Is there a gap in a qutrit chain with the moves 02 ↔ 20 and 11 ↔ 12 ↔ 21?

Each site of an infinite chain has the states |0⟩, |1⟩, |2⟩, and H = Σhᵢ, where hᵢ acts on 2 consecutive sites as 2P₁ + 3P₂ + P₃, with orthogonal projectors on
P₁: 2|02⟩ − |20⟩
P₂: |11⟩ − 3|12⟩ + 2|21⟩
P₃: the span of |01⟩, |10⟩
Bound Δ, the infimum of the positive spectrum over all finite defects and domain walls between zero-energy states.

All bounds are rounded outwards (lower ones down, upper ones up). The percentage width comes from the printed bounds, as does the percentage after “at least”, which is rounded down.

The moves conserve the count N(1) + N(2). Up to period 3, the repeating patterns on which no term acts are 0 and 2.

Upper bounds. H maps a finite defect in such patterns only to other shapes and positions of it, and any positive level among these is at least Δ (z is the Bloch phase per step, tried at ±1). A search of hundreds of defects for low levels gave these examples:
- …000 1 000… cannot move. On it H = 2.
- …000 2 000… only hops, in steps of 1. On it 5H = 10 − 4z − 4z⁻¹. At z = 1 this is 2/5.
- …222 1 222… reaches more than 1000 shapes. Keeping 3, 10, 40, 200, 1000 of them, always adding the narrowest neighbour (widths up to 3, 5, 7, 9, 11), and minimizing ⟨H²⟩/⟨H⟩, which ignores zero modes, gives Δ ≤ 0.306, 0.227, 0.191, 0.170, 0.158, the last at z = 1.

On 3 sites, h₁+h₂ splits the strings on which it acts into connected classes:
001 (and 1 more with this spectrum): 1
002 020 200 (and 1 more with this spectrum): [[8,−4,0], [−4,10,−4], [0,−4,2]]/5, eigenvalues 0, 6/5, 14/5
010 (and 1 more with this spectrum): 2
011 012 021 201: [[85,−45,30,0], [−45,205,−90,0], [30,−90,172,−56], [0,0,−56,98]]/70, characteristic polynomial (x − 1)(35x³ − 245x² + 458x − 218), eigenvalues 0.734, 1, 1.98, 4.29
102 110 120 210: [[182,0,−56,0], [0,85,−45,30], [−56,−45,163,−90], [0,30,−90,130]]/70, characteristic polynomial (x − 1)(70x³ − 490x² + 949x − 409), eigenvalues 0.602, 1, 2.47, 3.93
111 112 121 122 211 212 221: [[6,−9,−3,0,6,0,0], [−9,30,−18,−9,0,6,0], [−3,−18,39,0,−18,0,0], [0,−9,0,27,0,−18,0], [6,0,−18,0,15,−9,6], [0,6,0,−18,−9,39,−18], [0,0,0,0,6,−18,12]]/14, eigenvalues 0 (×3), 1.55, 1.86, 4.14, 4.45

A short certificate, checked exactly, is M = {h₁,h₂} + ΣᵢΣ_P aᵢ(P) g(P) Pᵢ ≥ 0, where h = Σg(P) P:
projector | g | a₁, a₂ | g − Σa
P₁ | 2 | 1, 0.9 | 0.1
P₂ | 3 | 1.4, 1.5 | 0.1
P₃ | 1 | 0.1, 0.8 | 0.1
The anticommutators have total weight 1 at distance 1, as in H², and farther terms commute and have products ≥ 0. So the translates of M add up to at most H² − 0.1H, and Δ ≥ 0.1.

Lower bounds. Let εₘ be the least nonzero level of m consecutive terms with open ends. Terms more than 1 apart commute, so their products are ≥ 0, and ‖h‖ ≤ 3. Squaring the block and adding its translates, as Knabe did, then gives Δ ≥ (mεₘ − 3)/(m − 1), which no length below makes positive. More flexibly, a semidefinite program makes Σᵢⱼhᵢhⱼ/(m − |i − j|) − γΣhᵢ/m + Y⊗1 − 1⊗Y ≥ 0 on the block, where Y acts on the excited states of m − 1 terms, within each class of strings that they connect. Over all translates Y cancels and only distant products are missing, so H² ≥ γH and Δ ≥ γ.
m | largest matrix | εₘ ≥ | in the class of | unknowns in Y | γ | seconds
2 | 7 | 0.6020 | 102 | 4 | 0.107 | 0.04
3 | 15 | 0.4340 | 1022 | 40 | 0.110 | 0.08
4 | 31 | 0.3458 | 10222 | 298 | 0.113 | 0.3
5 | 72 | 0.2929 | 102222 | 2027 | 0.116 | 3
6 | 201 | 0.2584 | 1022222 | – | not run | 0.2

What mattered at m = 4. Each version of that inequality is limited by a worst block state (uncertified), whose products at distance 0, 1, … add up to about the best γ, in units of its energy. With Y = 0 it has 10, 27, 35, 28% of its energy on successive terms, whereas Y forces equal shares.
version | % of its energy in the leading parts of h | products by distance | γ
Y = 0 | P₂: 56, P₃: 43, P₁: 1 | 2.125, −2.309, 0.001, 0.0002 | none
no products beyond distance 1 | P₂: 100 | 3.000, −2.892 | 0.107
full | P₂: 100 | 3.000, −2.889, 0.001, 0.001 | 0.113

So 0.116 ≤ Δ ≤ 0.158, a width of 27% of the upper bound. The level ε₆ exceeds Δ by at least 63%.